Sharing the kinetic energy among the terms of the potential −0.5/r + 0.25 ln r + 4r² + r⁶

In the continuum in three dimensions, H = −∇² + V(r) (ħ = 1, mass ½), with V(r) = −0.5/r + 0.25 ln r + 4r² + r⁶. Bound the lowest level E for ℓ = 0, ℓ = 2 and ℓ = 4 by splitting H into four one-term problems. Errors, in brackets, are relative to the kinetic energy.

Bounds are rounded outwards (lower ones down, upper ones up), and the scaled levels ε are rounded down. Errors come from the printed numbers.

Give each term a share x of T = −∇². The lowest level of a sum is at least the sum of the lowest levels, which by scaling are 0.25ε/x for −0.5/r, 0.25[ε − ½ ln(0.25/x)] for 0.25 ln r, 2√x ε for 4r² and x^(3/4) ε for r⁶. Each ε is the level for coefficients of unit size. It depends on λ, where the centrifugal term is (λ² − ¼)/r². For −1/r, ε = −1/(1 + 2λ)². For r², ε = 2 + 2λ. Validated node counts bound ε from below in the other cases. The best shares make ⟨T⟩ equal in the pieces' own ground states. Next, λ²/r² can have its own shares y, so that a piece's kinetic part is proportional to x(−d²/dr² − 1/(4r²)) + yλ²/r², and its own λ is λ√(y/x). The best y make the pieces agree on ⟨1/r²⟩ too. Moments are uncertified, as is a piece's slack, which is its energy in the true state minus its lowest level. Errors are measured from the middle of the true level's interval.

For ℓ = 0, λ = 0.5, and the true level has 5.8373 < E < 5.8374, ⟨T⟩ ≈ 4.27 and ⟨1/r²⟩ ≈ 5.67. With ε = −0.25, 1.04433, 3 and 4.33859, equal shares give −0.250 + 0.261 + 3.000 + 1.534, or E ≥ 4.54 (30%), and ⟨T⟩ ≈ 1.00, 0.500, 6.00 and 4.60. Shares 0.121, 0.0295, 0.5015 and 0.348 give −0.517 − 0.006 + 4.249 + 1.966, or E ≥ 5.69 (3.5%), with ⟨T⟩ ≈ 4.27, 4.24, 4.24 and 4.24, and ⟨1/r²⟩ ≈ 8.54, 6.89, 5.65 and 4.82. With both kinds of share:
term | x | y | own λ | ε | level | ⟨1/r²⟩ | share of slack
−0.5/r | 0.059 | 0.224 | 0.97424 | −0.115028 | −0.4874 | 5.75 | 42%
0.25 ln r | 0.023 | 0.0418 | 0.67405 | 1.17681 | −0.0040 | 5.75 | 7%
4r² | 0.508 | 0.4842 | 0.48815 | 2.97629 | 4.2426 | 5.75 | 16%
r⁶ | 0.41 | 0.25 | 0.39043 | 3.93896 | 2.0182 | 5.76 | 35%
This sums to E ≥ 5.769 (1.6%), so y removes 54% of the error. The radial function exp(−½(r/b)²) has ⟨H⟩ ≈ 1.5/b² − 0.56419/b + 0.00456125 + 0.25 ln b + 6b² + 13.125b⁶. At b = 0.589 that is 4.3238 − 0.9579 − 0.1278 + 2.0815 + 0.5480, so E ≤ 5.868 (0.72%). The radial function exp(−½(r/b)^2.2) has ⟨H⟩ ≈ 1.75163/b² − 0.59639/b − 0.0112885 + 0.25 ln b + 5.16041b² + 7.5671b⁶. At b = 0.64 that is 4.2764 − 0.9319 − 0.1229 + 2.1137 + 0.5200, so E ≤ 5.856 (0.44%).

For ℓ = 2, λ = 2.5, and the true level has 17.4927 < E < 17.4928, ⟨T⟩ ≈ 11.5 and ⟨1/r²⟩ ≈ 1.25. With ε = −1/36, 2.0133, 7 and 13.3541, equal shares give −0.03 + 0.50 + 7.00 + 4.72, or E ≥ 12.1 (47%), and ⟨T⟩ ≈ 0.111, 0.500, 14.0 and 14.2. Shares 0.0246, 0.0109, 0.375 and 0.5895 give −0.282 + 0.112 + 8.573 + 8.984, or E ≥ 17.38 (0.98%), with ⟨T⟩ ≈ 11.5, 11.5, 11.4 and 11.4, and ⟨1/r²⟩ ≈ 1.53, 1.43, 1.31 and 1.19. With both kinds of share:
term | x | y | own λ | ε | level | ⟨1/r²⟩
−0.5/r | 0.0058 | 0.0317 | 5.8446 | −0.00621055 | −0.2677 | 1.24
0.25 ln r | 0.005 | 0.0137 | 4.1382 | 2.42518 | 0.1173 | 1.25
4r² | 0.3 | 0.411 | 2.9262 | 7.85234 | 8.6018 | 1.25
r⁶ | 0.6892 | 0.5436 | 2.2203 | 11.9166 | 9.0139 | 1.25
This sums to E ≥ 17.465 (0.24%), so y removes 75% of the error. The radial function r² exp(−½(r/b)^2.4) has ⟨H⟩ ≈ 5.178016/b² − 0.358402/b + 0.0926382 + 0.25 ln b + 9.53982b² + 24.6954b⁶. At b = 0.671 that is 11.5005 − 0.5341 − 0.0071 + 4.2952 + 2.2540, so E ≤ 17.509 (0.14%).

For ℓ = 4, λ = 4.5, and the true level has 30.8977 < E < 30.8978, ⟨T⟩ ≈ 20.6 and ⟨1/r²⟩ ≈ 0.796. With ε = −0.01, 2.49711, 11 and 25.0415, equal shares give −0.01 + 0.62 + 11.00 + 8.85, or E ≥ 20.4 (51%), and ⟨T⟩ ≈ 0.0400, 0.500, 22.0 and 26.6. Shares 0.011, 0.00608, 0.286 and 0.69692 give −0.2273 + 0.1597 + 11.7654 + 19.1006, or E ≥ 30.798 (0.48%), with ⟨T⟩ ≈ 20.7, 20.6, 20.6 and 20.6, and ⟨1/r²⟩ ≈ 0.918, 0.876, 0.831 and 0.780. With both kinds of share:
term | x | y | own λ | ε | level | ⟨1/r²⟩
−0.5/r | 0.0021 | 0.013 | 11.196 | −0.00182744 | −0.2176 | 0.791
0.25 ln r | 0.0023 | 0.00711 | 7.9119 | 3.00073 | 0.1641 | 0.797
4r² | 0.2 | 0.311 | 5.6115 | 13.2229 | 11.8269 | 0.797
r⁶ | 0.7956 | 0.66889 | 4.1261 | 22.6808 | 19.1064 | 0.797
This sums to E ≥ 30.879 (0.091%), so y removes 81% of the error. The radial function r⁴ exp(−½(r/b)^2.6) has ⟨H⟩ ≈ 10.2954/b² − 0.307199/b + 0.126882 + 0.25 ln b + 11.88547b² + 38.1914b⁶. At b = 0.707 that is 20.5970 − 0.4345 + 0.0402 + 5.9409 + 4.7696, so E ≤ 30.914 (0.079%).